Adding strictly correlated electrons to 7 sites of a square lattice

A finite lattice model has any number of electrons, at most one per site. The sites are A (0,0), B (1,1), C (4,0), D (5,0), E (5,1), F (7,1), G (6,2):

  A       C D
    B       E   F
              G

The gate-screened pair energy 200(1/r − 1/√(r² + 9)) is rounded to w = 137, 81, 45, 36, 22, 17, 10, 9, 6, 5, 4, 3, 2 at squared distances r² = 1, 2, 4, 5, 8, 10, 16, 17, 25, 26, 36, 40, 50. For 0 ≤ x ≤ 0.85 the mean occupations are ρ = A x, B 0.15 + x, C 0.65, D 0.6, E 0.6, F 0.15 + x, G 0.4. A plan is a mixture of configurations (lists of occupied sites) with these means, and V(x) is the least mean repulsion of any plan.

The pair energies are
   B  C   D   E  F  G
A 81 10   6   5  2  3
B    17   9  10  4  5
C       137  81 17 22
D           137 36 36
E               45 81
F                  81

Lower bounds. For a potential u on the sites, let c be the least of repulsion minus summed u over the 128 configurations. Averaging over a plan gives V(x) ≥ c + Σ u_i ρ_i(x), a line of slope u_A + u_B + u_F. Each u below is optimal at the stated x, and a configuration that attains c is in brackets.
1. At x = 0, u = (11, 19, 164, 220, 173, 62, 67) has c = 148 − 404 = −256 (ADE) and Σuρ = 381.35 + 92x, so V ≥ 125.35 + 92x.
2. At x = 0.85, u = (102, 116, 203, 266, 219, 140, 147) has c = 466 − 974 = −508 (ABCDFG) and Σuρ = 520.15 + 358x, so V ≥ 12.15 + 358x.
3. Lines 1 and 2 cross at x ≈ 0.43, where u = (90, 102, 176, 245, 197, 85, 91) has c = 140 − 528 = −388 (ABDG) and Σuρ = 444.05 + 277x, so V ≥ 56.05 + 277x.
4. Lines 1 and 3 cross at x ≈ 0.37, where u = (17, 31, 176, 243, 197, 85, 91) has c = 160 − 475 = −315 (ACEF) and Σuρ = 432.2 + 133x, so V ≥ 117.2 + 133x.
5. Lines 2 and 3 cross at x ≈ 0.54, where u = (94, 108, 180, 247, 201, 123, 129) has c = 335 − 773 = −438 (ABDEF) and Σuρ = 472.05 + 325x, so V ≥ 34.05 + 325x.
6. Lines 1 and 4 cross at x ≈ 0.20, where u = (17, 25, 170, 222, 175, 64, 69) has c = 160 − 426 = −266 (ACEF) and Σuρ = 389.65 + 106x, so V ≥ 123.65 + 106x.
7. Lines 3 and 4 cross at x ≈ 0.42, where u = (19, 31, 176, 245, 197, 85, 91) has c = 208 − 525 = −317 (ACDF) and Σuρ = 433.4 + 135x, so V ≥ 116.4 + 135x.
8. Lines 3 and 5 cross at x ≈ 0.46, where u = (90, 104, 176, 243, 197, 121, 127) has c = 140 − 564 = −424 (ABDG) and Σuρ = 462.95 + 315x, so V ≥ 38.95 + 315x.
9. Lines 2 and 5 cross at x ≈ 0.66, where u = (98, 112, 199, 262, 216, 138, 144) has c = 272 − 763 = −491 (ABCEF) and Σuρ = 511.25 + 348x, so V ≥ 20.25 + 348x.
10. Lines 1 and 6 cross at x ≈ 0.12, where u = (15, 23, 168, 220, 173, 62, 67) has c = 96 − 356 = −260 (ACE) and Σuρ = 384.55 + 100x, so V ≥ 124.55 + 100x.
11. Lines 4 and 6 cross at x ≈ 0.24, where u = (17, 31, 176, 224, 178, 66, 72) has c = 160 − 437 = −277 (ACEF) and Σuρ = 398.95 + 114x, so V ≥ 121.95 + 114x.
12. Lines 5 and 8 cross at x = 0.49, where u = (92, 106, 178, 245, 199, 123, 129) has c = 263 − 695 = −432 (ABDFG) and Σuρ = 468.05 + 321x, so V ≥ 36.05 + 321x.
13. Lines 2 and 9 cross at x = 0.81, where u = (100, 114, 201, 264, 217, 138, 145) has c = 319 − 817 = −498 (ABCDF) and Σuρ = 515.05 + 352x, so V ≥ 17.05 + 352x.
14. Lines 6 and 11 cross at x ≈ 0.21, where u = (17, 29, 174, 222, 175, 64, 69) has c = 160 − 430 = −270 (ACEF) and Σuρ = 392.85 + 110x, so V ≥ 122.85 + 110x.

Upper bounds. At both ends, and wherever the highest line changes, a plan attains it:
x = 0: 0.25 CDG + 0.25 CE + 0.2 DE + 0.15 BDG + 0.15 CEF costs 0.25·195 + 0.25·81 + 0.2·137 + 0.15·50 + 0.15·143 = 125.35.
Lines 1 and 10, x = 0.8/8 = 0.1: 0.25 CDG + 0.25 CEF + 0.15 BDG + 0.15 CE + 0.1 ADE + 0.1 BDE costs 0.25·195 + 0.25·143 + 0.15·50 + 0.15·81 + 0.1·148 + 0.1·156 = 134.55.
Lines 10 and 6, x = 0.9/6 = 0.15: 0.3 CEF + 0.25 CDG + 0.15 BDE + 0.15 BDG + 0.1 ACE + 0.05 ADE costs 0.3·143 + 0.25·195 + 0.15·156 + 0.15·50 + 0.1·96 + 0.05·148 = 139.55.
Lines 6 and 14, x = 0.8/4 = 0.2: 0.25 CDG + 0.2 BDE + 0.2 CEF + 0.15 ACEF + 0.15 BDG + 0.05 ACE costs 0.25·195 + 0.2·156 + 0.2·143 + 0.15·160 + 0.15·50 + 0.05·96 = 144.85.
Lines 14 and 11, x = 0.9/4 = 0.225: 0.25 CDG + 0.225 ACEF + 0.2 BDE + 0.15 BDG + 0.15 CEF + 0.025 BCE costs 0.25·195 + 0.225·160 + 0.2·156 + 0.15·50 + 0.15·143 + 0.025·108 = 147.6.
Lines 11 and 4, x = 4.75/19 = 0.25: 0.25 ACEF + 0.2 BDE + 0.2 CDG + 0.15 BDG + 0.15 CEF + 0.05 BCDG costs 0.25·160 + 0.2·156 + 0.2·195 + 0.15·50 + 0.15·143 + 0.05·226 = 150.45.
Lines 4 and 7, x = 0.8/2 = 0.4: 0.4 ACEF + 0.2 BCDG + 0.15 BDEF + 0.15 BDG + 0.05 BDE + 0.05 CDG costs 0.4·160 + 0.2·226 + 0.15·241 + 0.15·50 + 0.05·156 + 0.05·195 = 170.4.
Lines 7 and 3, x = 60.35/142 = 0.425: 0.4 ACEF + 0.225 BCDG + 0.175 BDEF + 0.15 BDG + 0.025 ACDG + 0.025 BDE costs 0.4·160 + 0.225·226 + 0.175·241 + 0.15·50 + 0.025·214 + 0.025·156 = 173.775.
Lines 3 and 8, x = 17.1/38 = 0.45: 0.4 ACEF + 0.25 BCDG + 0.2 BDEF + 0.1 BDG + 0.05 ABDG costs 0.4·160 + 0.25·226 + 0.2·241 + 0.1·50 + 0.05·140 = 180.7.
Lines 8 and 12, x = 2.9/6 = 29/60: 11/30 ACEF + 0.25 BCDG + 0.2 BDEF + 7/60 ABDG + 1/30 BCEF + 1/30 BDFG costs (11/30)·160 + 0.25·226 + 0.2·241 + (7/60)·140 + (1/30)·174 + (1/30)·171 = 191.2.
Lines 12 and 5, x = 2/4 = 0.5: 0.35 ACEF + 0.25 BCDG + 0.2 BDEF + 0.1 ABDG + 0.05 ABDFG + 0.05 BCEF costs 0.35·160 + 0.25·226 + 0.2·241 + 0.1·140 + 0.05·263 + 0.05·174 = 196.55.
Lines 5 and 9, x = 13.8/23 = 0.6: 0.25 ACEF + 0.25 BCDG + 0.2 ABDEF + 0.15 ABDFG + 0.15 BCEF costs 0.25·160 + 0.25·226 + 0.2·335 + 0.15·263 + 0.15·174 = 229.05.
Lines 9 and 13, x = 3.2/4 = 0.8: 0.4 ABCEF + 0.2 ABDEF + 0.15 ABDFG + 0.15 BCDFG + 0.05 ACDFG + 0.05 BCDG costs 0.4·272 + 0.2·335 + 0.15·263 + 0.15·364 + 0.05·350 + 0.05·226 = 298.65.
Lines 13 and 2, x = 4.9/6 = 49/60: 0.4 ABCEF + 0.2 ABDEF + 11/60 BCDFG + 0.15 ABDFG + 1/30 ABCDG + 1/30 ACDFG costs 0.4·272 + 0.2·335 + (11/60)·364 + 0.15·263 + (1/30)·326 + (1/30)·350 = 18271/60.
x = 0.85: 0.4 ABCEF + 0.2 ABDEF + 0.15 ABDFG + 0.15 BCDFG + 0.1 ABCDFG costs 0.4·272 + 0.2·335 + 0.15·263 + 0.15·364 + 0.1·466 = 316.45.
Mixing neighbouring plans attains it in between, so V is exact throughout. Its greatest sag below its end-to-end chord is 47.13, and relative to that the largest gap was 20% with 2 lines, 15% with 3, 8.5% with 4, 3.1% with 5 to 8, 0.45% with 9 or 10 and 0.11% with 11 to 13.

At a kink two potentials are optimal, so their difference stops a combination of counts n from fluctuating:
x | slope | in every optimal plan
0.1 | 92 → 100 | n(ABC) = 1
0.15 | 100 → 106 | n(ABCDEFG) = 3
0.2 | 106 → 110 | n(BC) = 1
0.225 | 110 → 114 | 3n(EG) + 2n(BCDF) = 7
0.25 | 114 → 133 | n(DEFG) = 2
0.4 | 133 → 135 | n(AD) = 1
0.425 | 135 → 277 | n(AB) = 1
0.45 | 277 → 315 | 18n(FG) + n(B) − n(D) = 18, and also n(FG) = 1
29/60 | 315 → 321 | n(ABCDEFG) = 4
0.5 | 321 → 325 | n(ABCDE) = 3
0.6 | 325 → 348 | 19n(C) + 15n(DEFG) + 4n(AB) = 53, and also n(ABC) = 2
0.8 | 348 → 352 | 2n(ABCD) + n(EG) = 7
49/60 | 352 → 358 | n(ABCDEFG) = 5
For any bias b between 135 and 277, V(x) − bx is least at x = 0.425. Of the slope's overall rise of 266, the kinks where the total number is sharp carry 6 at x = 0.15 (three electrons), 6 at x = 29/60 (four electrons) and 6 at x = 49/60 (five electrons).